OH⁸⁺ at a bond length of 0.5: finding a lower bound with a short, complete proof

An electron moves around two fixed nuclei on the z axis: A, of charge 8, at z = −0.25, and B, of charge 1, at z = 0.25. Its distances are a from A and b from B. E is the ground-state energy. In atomic units, without the constant Coulomb energy between A and B,
  H = −∇²/2 + V, with V = −8/a − 1/b.
A large variational calculation gives E ≈ −34.0069 (computed), and the continuum starts at 0. The task is to prove a lower bound without a basis set, and to find an upper bound.

Use the prolate spheroidal coordinates λ = 2(a + b) and μ = 2(a − b), and let p = λ² − μ², so that λ ≥ 1, −1 ≤ μ ≤ 1 and V = 28μ/p − 36λ/p. The lowest state is unique and has no nodes, so it is a function of λ and μ. With Δ = ∇²,
  |∇λ|² = 16(λ² − 1)/p, |∇μ|² = 16(1 − μ²)/p, ∇λ·∇μ = 0, Δλ = 32λ/p, Δμ = −32μ/p.

The local energy of φ = exp(−S) is
  W = Hφ/φ = V + ΔS/2 − |∇S|²/2.
For any state ψ of this form, integration by parts gives ⟨ψ|H − W|ψ⟩ = ∫|∇ψ − ψ∇φ/φ|²/2 ≥ 0, so E ≥ inf W (Barta's inequality). Here S must be finite inside the region. It may have cusps, but no kink across a surface, which would add a delta function to W. To be checked by hand, the proof must be short, so allow at most 15 terms in the numerator of W minus a constant, as one fraction in λ and μ. Limits are for ε → 0⁺. Proved bounds are rounded outwards, the window comes from the printed bounds, and its percentage is rounded up.

A beam search adds simple terms to S one at a time, within that limit, with constants sized from the variational calculation. At each step it keeps up to three forms of S, judged by their gap to the computed E and the length of the numerator, and in all it tries about 60. The steps below retrace the start of the winning form, and show in hindsight that all but the last fall short of the final bound. Each new term is compared with others that are picked afterwards, from those that do clearly worse, or from the best few of those that are too long for the search.

Start with S = αλ + βμ, for which
  W = −8α²(λ² − 1)/p − 8β²(1 − μ²)/p + 4(4α − 9)λ/p + 4(7 − 4β)μ/p.
A search over simple configurations finds a few that bound inf W from above.
  At λ = 1 + ε, μ = 1 (at B), εW tends to C₁ = 8α − 8β − 4, which must not be negative.
  At λ = 1.5, μ = −1 (on the axis, 0.13 from A), W is W₁ = −8α² + 96α/5 + 64β/5 − 328/5.
So inf W ≤ W₁ + 8C₁/5 = −8α² + 32α − 72 = −40 − 8(α − 2)². Whatever the coefficients, that is at most −40.

Some candidates for a term γf, with all the coefficients optimized (computed):
  f | terms in the numerator | best γ | inf W
  1/(1.5 + μ) | 17 | −0.12 | −36.8
  λ/(3 + λ) | 17 | no gain (meaning under about 1% of what is left to gain)
  μ² | 7 | −0.12 | −34.7
  μ⁶ | 11 | −0.042 | −35.9
Another candidate within the limit, ln(2 − μ), does better at this step. But the winning form has f = μ², for which Δf = 32(1 − 3μ²)/p, so that S = αλ + βμ + γμ² and
  W = 16γ(1 − μ²)/p − 8α²(λ² − 1)/p + 4(4α − 9)λ/p + 4(7 − 4β)μ/p − 32γμ²/p − 8(1 − μ²)(β + 2γμ)²/p.
A search over simple configurations finds a few that bound inf W from above.
  At λ = 1 + ε, μ = 1 (at B), εW tends to C₁ = 8α − 8β − 16γ − 4, which must not be negative.
  At λ = 1, μ = −0.75 (between A and B, 0.063 from A), W is W₁ = −8β² + 24βγ − 18γ² + 256α/7 + 192β/7 − 176γ/7 − 912/7.
  At λ = 1.5, μ = −0.75 (0.19 from A), W is W₂ = −160α²/27 − 56β²/27 + 56βγ/9 − 14γ²/3 + 128α/9 + 64β/9 − 176γ/27 − 400/9.
  At λ = 1.25, μ = −1 (on the axis, 0.063 from A), W is W₃ = −8α² + 320α/9 + 256β/9 − 512γ/9 − 1168/9.
So inf W ≤ W₁/6 + 3W₂/4 + W₃/12 + 31C₁/189 = −46α²/9 − 26β²/9 + 26βγ/3 − 13γ²/2 + 568α/27 + 296β/27 − 148γ/9 − 1796/27, which is concave. Whatever the coefficients, that is at most −34.47.

Some candidates for a term δf, with all the coefficients optimized (computed):
  f | terms in the numerator | best δ | inf W
  ln(λ) | 9 | −0.024 | −34.59
  ln(2 − μ²) | 15 | −0.066 | −34.50
  μ³ | 9 | −0.034 | −34.19
  λ/(2 + λ) | 27 | −0.14 | −34.58
  ln(λ² + μ²) | 25 | −0.034 | −34.58
  ln(1 + λ) | 12 | −0.083 | −34.58
Another candidate within the limit, ln(2 − μ), does better at this step. But the winning form has f = μ³, for which Δf = 96(μ − 2μ³)/p, so that S = αλ + βμ + γμ² + δμ³.
The winning form has one more term, μ⁴, which raises inf W to about −34.11 (computed). But no short proof is found beyond this step, so stop here.
This step's optimum has α ≈ 2.02, β ≈ 1.85, γ ≈ −0.116 and δ ≈ −0.0345. To leave room to round the coefficients, aim for E ≥ −34.22. The best bound proved along the way is E ≥ −34.13, with S = 1011λ/500 + 189μ/100 − 12μ²/125 − 6μ³/125 − 3μ⁴/250, but its proof is not short enough to check by hand.

Round the coefficients to fractions one at a time, optimizing the rest again. Repeat with larger denominators, and keep the shortest proof found. With S = 2.025λ + 1.8525μ − 0.1175μ² − 0.035μ³,
  p(V + 34.22) = 34.22λ² − 36λ + 28μ − 34.22μ²
  pΔS/2 = 32.4λ − 1.88 − 31.32μ + 5.64μ² + 3.36μ³
  p|∇S|²/2 = 32.805(λ² − 1) + 8(1 − μ²)(1.8525 − 0.235μ − 0.105μ²)²
The variables separate, as p(W + 34.22) = F + G with
  F = 32.805 − 3.6λ + 1.415λ²
  G = −1.88 − 3.32μ − 28.58μ² + 3.36μ³ − 8(1 − μ²)(1.8525 − 0.235μ − 0.105μ²)²
Numerically, F is lowest near λ = 1.27, at 30.515, and G near μ = −1.00, at −30.500. As p > 0, it is enough to prove F ≥ 30.51 and G ≥ −30.51.
Clearing the denominators of F,
  N = 200(F − 30.51) = 459 − 720λ + 283λ²
Put λ = 1 + w, with w ≥ 0. Then
  N = 22 − 154w + 283w²
    Its terms come closest to cancelling near w = 0.28, so try simple squares, including some that are small there, and choose among them by linear programming:
    = 11(2 − 7w)²/2 + 27w²/2
Clearing the denominators of G,
  M = 20000(30.51 + G) = 23519 + 72908μ + 30889μ² − 80004μ³ − 55172μ⁴ + 7896μ⁵ + 1764μ⁶
Put μ = 2v − 1, with 0 ≤ v ≤ 1. Then
  M = 200 + 41404v − 450524v² + 1474912v³ − 1091072v⁴ − 86016v⁵ + 112896v⁶
    = 34840v(1 − 5v)²(1 − v) + 4v(1 − 5v + 4v²)²(1061 + 189v) + 2520v(1 − 5v + 4v²)²(1 − v²) + 40320v³(1 − v²)² + 200(1 − v)(1 − v²)² + 1660v³ + 140v⁴
In the final forms, every term is a product of squares and of factors that are nonnegative in the allowed ranges, so W ≥ −34.22 everywhere, and E ≥ −34.22.

For an upper bound, try ψ = P exp(−S), with S = αλ and P a polynomial. With the parameters optimized (computed), a constant polynomial gives −20.584. Add up to three more terms, one at a time, for as long as each closes at least 5% of the gap to the computed E and leaves the working short.
For the first of them, 10 candidates are tried. The best, and a few of those that do clearly worse, would give:
  λ: −20.588
  λ²μ²: −20.923
  λμ: −28.496
  μ: −29.189
Keep μ.
The other nine are tried for the next term, and are listed in the same way:
  μ⁴: −32.470
  μ²: −33.092
  λ: −29.189
Keep μ².
The other eight are tried for the next term, and are listed in the same way:
  λ: −33.092
  λ²: −33.092
  λμ: −33.092
  μ³: −33.916
  λ²μ²: −33.092
Keep μ³.

Take S = 2λ and P = 3 − 6μ + 8μ² − 5μ³. By the variational principle E ≤ ⟨WP² + |∇P|²/2⟩/⟨P²⟩, where ⟨X⟩ is the mean of X with weight exp(−2S). Here
  W = V + ΔS/2 − |∇S|²/2 = 4(8 − λ + 7μ − 8λ²)/p
  P² = 9 − 36μ + 84μ² − 126μ³ + 124μ⁴ − 80μ⁵ + 25μ⁶
  |∇P|²/2 = 8(36 − 192μ + 400μ² − 288μ³ − 211μ⁴ + 480μ⁵ − 225μ⁶)/p
The volume element is proportional to λ² − μ², with μ from −1 to 1 and λ from 1 to ∞. Every integrand is then a polynomial times exp(−kλ), and the integrals Aₙ of λⁿ exp(−kλ) obey Aₙ = A₀ + nAₙ₋₁/k.
With the exact means, ⟨P²⟩ = 1072/21 and ⟨WP² + |∇P|²/2⟩ ≈ −1731.07, which proves E ≤ −33.910.

Together, −34.22 ≤ E ≤ −33.910, a window of 0.31. The continuum starts at 0, so the state is bound, and the window is at most 0.92% of its binding energy.